TM gap above band 2 of a rectangular photonic crystal of square rods, with plane group pm

Light in the plane of an infinite crystal obeys −∇²E = (2πν)² εE, for the field perpendicular to the plane, where ν is 1 over the vacuum wavelength. The cell is spanned by perpendicular vectors of lengths 1 and 1.25. With centres in fractional coordinates, ε = 12 in a square of side 0.22 (parallel to the axes) centred at (1/2, 0.55); ε = 12 in a square of side 0.18 (parallel to the axes) centred at (0, 0.2); and ε = 1 elsewhere. Bound max ν₂(k) and min ν₃(k) over the Brillouin zone.

Bounds, including that on |k|, are rounded outwards (lower ones down, upper ones up). So are the percentages that bound gap/midgap, which come from the printed bounds on ν.

Wave vectors are listed in the reciprocal basis, so exp(2πi G·r) is periodic for integers G = (h, j), and |G|² = h² + 0.64j². The squares fill f = 0.22²/1.25 ≈ 0.03872 and 0.18²/1.25 ≈ 0.02592 of the cell. So ε has mean 1.711 and Fourier coefficients 11 × Σ f F S, where F is the product of sin x/x at x = π × side × each Cartesian component of G, and S is the mean of exp(−2πi G·r) over the centres. These are the first few, with each entry calculated from unrounded values:

G | G² | F | S | coefficient
(0, 1) | 0.64 | 0.950, 0.966 | −0.951 + 0.309i, 0.309 − 0.951i | −0.300 − 0.137i
(1, 0) | 1 | 0.922, 0.948 | −1, 1 | −0.123
(1, 1) | 1.64 | 0.876, 0.916 | 0.951 − 0.309i, 0.309 − 0.951i | 0.436 − 0.364i
(0, 2) | 2.56 | 0.808, 0.869 | 0.809 − 0.588i, −0.809 − 0.588i | 0.078 − 0.348i
(1, 2) | 3.56 | 0.745, 0.823 | −0.809 + 0.588i, −0.809 − 0.588i | −0.447 + 0.049i
(2, 0) | 4 | 0.711, 0.800 | 1, 1 | 0.531
(2, 1) | 4.64 | 0.675, 0.773 | −0.951 + 0.309i, 0.309 − 0.951i | −0.205 − 0.121i

Write [g] for a function's matrix in the kept plane waves. Ritz's method, with [ε], gives upper bounds. By Cauchy–Schwarz, multiplication by a positive g is at least the operator that is [1/g]⁻¹ on those waves and 0 on the rest. Apply that to g = c − ε, with a constant c > 12. The omitted waves then decouple and see ε = c. So replacing [ε] by c − [1/g]⁻¹ gives lower bounds, so long as each omitted wave has |k + G|² ≥ cν².

For example, at k = (0, 1/2) keep the two waves with |k + G|² = 0.16, the next having 1.16. The better standing wave puts 0.0646 + 0.0300 of its square in the squares, so its Ritz value is ν² ≈ 0.16/(0.0946×12 + 0.9054×1), and ν₁ ≤ 0.281. For ν = 0.23, c ≈ 21.93, and the replacement's larger eigenvalue is c − 1/(0.0946×0.10070 + 0.9054×0.047778) ≈ 2.985, at most |k|²/ν² ≈ 3.025. So ν₁ ≥ 0.23 there.

Symmetry and time reversal leave 1/4 of the zone, a quadrilateral with corners Γ = (0, 0), Y = (0, 1/2), X = (1/2, 0) and S = (1/2, 1/2). There |k| ≤ 0.6404, so c = (least omitted |G| − 0.6404)²/0.72², rounded down, serves up to ν = 0.72. Where a coarse search puts the edges:

waves | next G² | c | ν₂ at Γ | ν₃ at (3/8, 1/2) | time
15 | 4 | 3.56 | ≤ 0.460, no lower bound | ≤ 0.601, no lower bound | 3 ms
47 | 11.56 | 14.6 | [0.389, 0.438] | [0.544, 0.590] | 8 ms
133 | 35.24 | 54.1 | [0.4294, 0.4346] | [0.5837, 0.5863] | 49 ms
353 | 89.96 | 150 | [0.43318, 0.43418] | [0.58543, 0.58596] | 0.8 s

With 353 waves, the symmetry points and corners have:

k | vacuum ν² | ν₂ | ν₃
Γ | 0, 16/25 (×2) | [0.433, 0.435] | [0.640, 0.641]
Y | 4/25 (×2), 29/25 (×4) | [0.319, 0.321] | [0.607, 0.609]
X | 1/4 (×2), 0.89 (×4) | [0.360, 0.362] | [0.670, 0.672]
S | 0.41 (×4) | [0.397, 0.399] | [0.607, 0.608]

The quadratic form is convex in k. So on a triangle, the top Ritz value in the centre's two lowest states is greatest at a corner, and bounds ν₂ from above. Five triangles give ν₂ ≤ 0.4689:

corners | its ν there
Γ, (0, 1/4), (1/4, 1/4) | 0.4541, 0.4074, 0.4158
Γ, X, (1/4, 1/4) | 0.4689, 0.4215, 0.4199
(0, 1/4), Y, (1/4, 1/4) | 0.4033, 0.3333, 0.4273
(1/4, 1/4), Y, S | 0.4223, 0.3439, 0.4590
(1/4, 1/4), X, S | 0.4368, 0.3861, 0.4346

For ν₃, take the lower-bound form, replace it by its tangent in k at the centre, and add a large penalty, of rank two, on its own two lowest states there. The least eigenvalue is then at most ν₃², and concave in k, so it's least at a corner. Five triangles give ν₃ ≥ 0.5482:

corners | its ν there
Γ, Y, (1/4, 1/4) | 0.5997, 0.5636, 0.5962
Γ, X, (1/4, 1/4) | 0.6011, 0.5932, 0.5995
(1/4, 1/4), Y, (1/4, 1/2) | 0.5893, 0.5878, 0.5810
(1/4, 1/4), (1/4, 1/2), S | 0.5923, 0.5749, 0.5580
(1/4, 1/4), X, S | 0.5837, 0.6350, 0.5482

Now bisect the worst cell repeatedly, each half keeping its parent's bound if that is better.

triangles | max ν₂ ≤ | min ν₃ ≥ | gap/midgap ≥ | time
2 + 2 | 0.4999 | 0.4572 | not proved | 0.5 s
5 + 5 | 0.4689 | 0.5482 | 15.5% | 1.5 s
20 + 20 | 0.4350 | 0.5818 | 28.8% | 8.9 s
80 + 80 | 0.4342 | 0.5845 | 29.5% | 29 s

So 0.4342 < ν < 0.5845 has no TM mode. Conversely ν₂ ≥ 0.43318 at Γ and ν₃ ≤ 0.5851 at (11/32, 1/2), which encloses both edges and limits the ratio to 29.9%. Before rounding, the cutoff's uncertainty in those two levels makes up nearly all of the enclosures' combined width. Those two Ritz states hold 85% and 22% of their electric energy where ε = 12.

TE modes fill this gap: band 2 runs from below 0.388 at Y to above 0.714 at Γ.

With 147 waves and other sizes:

side | max ν₂ | min ν₃
0.19, 0.15 | [0.467, 0.476] | [0.599, 0.603]
0.21, 0.17 | [0.439, 0.448] | [0.587, 0.593]
0.23, 0.19 | [0.415, 0.423] | [0.574, 0.580]
0.25, 0.21 | [0.395, 0.402] | [0.559, 0.565]

Raising ε anywhere lowers every frequency, so 0.476 < ν < 0.559 stays free of TM modes even if each side errs independently by up to 0.03.